Local energies for the transverse-field Ising model on a trigonal bipyramid

The bonds ⟨ij⟩ are 1–2, 1–3, 1–4, 1–5, 2–3, 2–4, 2–5, 3–4, 3–5. With Pauli matrices, H = Σ J ZᵢZⱼ − Σ h Xᵢ. Enclose the lowest eigenvalue E₀ for
  (a) J = −1; h = 1 on sites 4, 5 and 3 elsewhere
  (b) J = −2 on 1–2, 1–3, 2–3 and −1 elsewhere; h = 2

Bounds are rounded outwards (lower ones down, upper ones up). Percentages come from the rounded numbers as printed.

(a) No off-diagonal element is positive, so by Perron–Frobenius some ground state is nonnegative and has every symmetry. Up to the site permutations (1 2 3), (1 2) and (4 5), and flipping all spins, the amplitudes (with their weights) are ψ₁ on ↑↑↑↑↑ (2), ψ₂ on ↓↑↑↑↑ (6), ψ₃ on ↑↑↑↓↑ (4), ψ₄ on ↓↓↑↑↑ (6), ψ₅ on ↓↑↑↓↑ (12), ψ₆ on ↑↑↑↓↓ (2). The weight w counts the configurations that share an amplitude. H is symmetric for the squared norm Σ wψ², and ⟨H⟩ = Σ wψ(Hψ)/Σ wψ². On the amplitudes, H acts as
  (Hψ)₁ = −9ψ₁ − 9ψ₂ − 2ψ₃
  (Hψ)₂ = −3ψ₁ − ψ₂ − 6ψ₄ − 2ψ₅
  (Hψ)₃ = −ψ₁ − 3ψ₃ − 9ψ₅ − ψ₆
  (Hψ)₄ = −6ψ₂ + 3ψ₄ − 2ψ₅ − 3ψ₆
  (Hψ)₅ = −ψ₂ − 3ψ₃ − ψ₄ − 5ψ₅
  (Hψ)₆ = −2ψ₃ − 9ψ₄ + 3ψ₆
The row sums are −20, −12, −14, −8, −10, −8, so E₀ ≥ −20 (Gershgorin).

For any positive ψ, the lowest level is a weighted average of the entry-by-entry ratios Hψ/ψ, as the overlap of ψ with that nonnegative ground state shows. So the least ratio is a lower bound (Barta), while ⟨H⟩ is an upper bound. ψ = (5, 2, 2, 1, 1, 1) gives Hψ = (−67, −25, −21, −14, −14, −10), with ratios −13.4, −12.5, −10.5, −14, −14, −10. The least gives E₀ ≥ −14, and ⟨H⟩ = (−670 − 300 − 168 − 84 − 168 − 20)/(50 + 24 + 16 + 6 + 12 + 2) = −141/11 ≤ −12.8181.

ψ = (20, 8, 6, 4, 4, 3) gives Hψ = (−264, −100, −77, −53, −50, −39), with ratios of about −13.2, −12.5, −12.83, −13.25, −12.5, −13. The least gives E₀ ≥ −53/4 = −13.25, and ⟨H⟩ = (−10560 − 4800 − 1848 − 1272 − 2400 − 234)/(800 + 384 + 144 + 96 + 192 + 18) ≤ −12.9216.

ψ = (71, 27, 20, 14, 13, 11) gives Hψ = (−922, −350, −259, −179, −166, −133), with ratios of about −12.99, −12.96, −12.95, −12.79, −12.77, −12.09. The least gives E₀ ≥ −922/71 ≥ −12.9860, and ⟨H⟩ = (−130924 − 56700 − 20720 − 15036 − 25896 − 2926)/(10082 + 4374 + 1600 + 1176 + 2028 + 242) ≤ −12.9321.

Hence −12.9860 ≤ E₀ ≤ −12.9321, a gap of 1.4% of the trial energy's depth below the best unsymmetrized configuration (at −9). Numerically (uncertified) E₀ ≈ −12.9340, so the lower bound has 96% of the slack.

(b) Now
  (Hψ)₁ = −12ψ₁ − 6ψ₂ − 4ψ₃
  (Hψ)₂ = −2ψ₁ − 4ψ₄ − 4ψ₅
  (Hψ)₃ = −2ψ₁ − 6ψ₃ − 6ψ₅ − 2ψ₆
  (Hψ)₄ = −4ψ₂ + 4ψ₄ − 4ψ₅ − 2ψ₆
  (Hψ)₅ = −2ψ₂ − 2ψ₃ − 2ψ₄ − 2ψ₅
  (Hψ)₆ = −4ψ₃ − 6ψ₄
The row sums are −22, −10, −16, −6, −8, −10, so E₀ ≥ −22.

ψ = (4, 1, 2, 1, 1, 1) gives Hψ = (−62, −16, −28, −6, −10, −14), with ratios −15.5, −16, −14, −6, −10, −14. The least gives E₀ ≥ −16, and ⟨H⟩ = (−496 − 96 − 224 − 36 − 120 − 28)/(32 + 6 + 16 + 6 + 12 + 2) = −500/37 ≤ −13.5135.

ψ = (17, 4, 6, 2, 2, 3) gives Hψ = (−252, −50, −88, −22, −28, −36), with ratios of about −14.82, −12.5, −14.67, −11, −14, −12. The least gives E₀ ≥ −252/17 ≥ −14.8236, and ⟨H⟩ = (−8568 − 1200 − 2112 − 264 − 672 − 216)/(578 + 96 + 144 + 24 + 48 + 18) = −3258/227 ≤ −14.3524.

ψ = (90, 17, 31, 7, 9, 12) gives Hψ = (−1306, −244, −444, −100, −128, −166), with ratios of about −14.51, −14.35, −14.32, −14.29, −14.22, −13.83. The least gives E₀ ≥ −653/45 ≥ −14.5112, and ⟨H⟩ = (−235080 − 24888 − 55056 − 4200 − 13824 − 3984)/(16200 + 1734 + 3844 + 294 + 972 + 288) ≤ −14.4450.

Hence −14.5112 ≤ E₀ ≤ −14.4450, a gap of 2.7% of the trial energy's depth below the best unsymmetrized configuration (at −12). Numerically E₀ ≈ −14.4469, so the lower bound has 97% of the slack.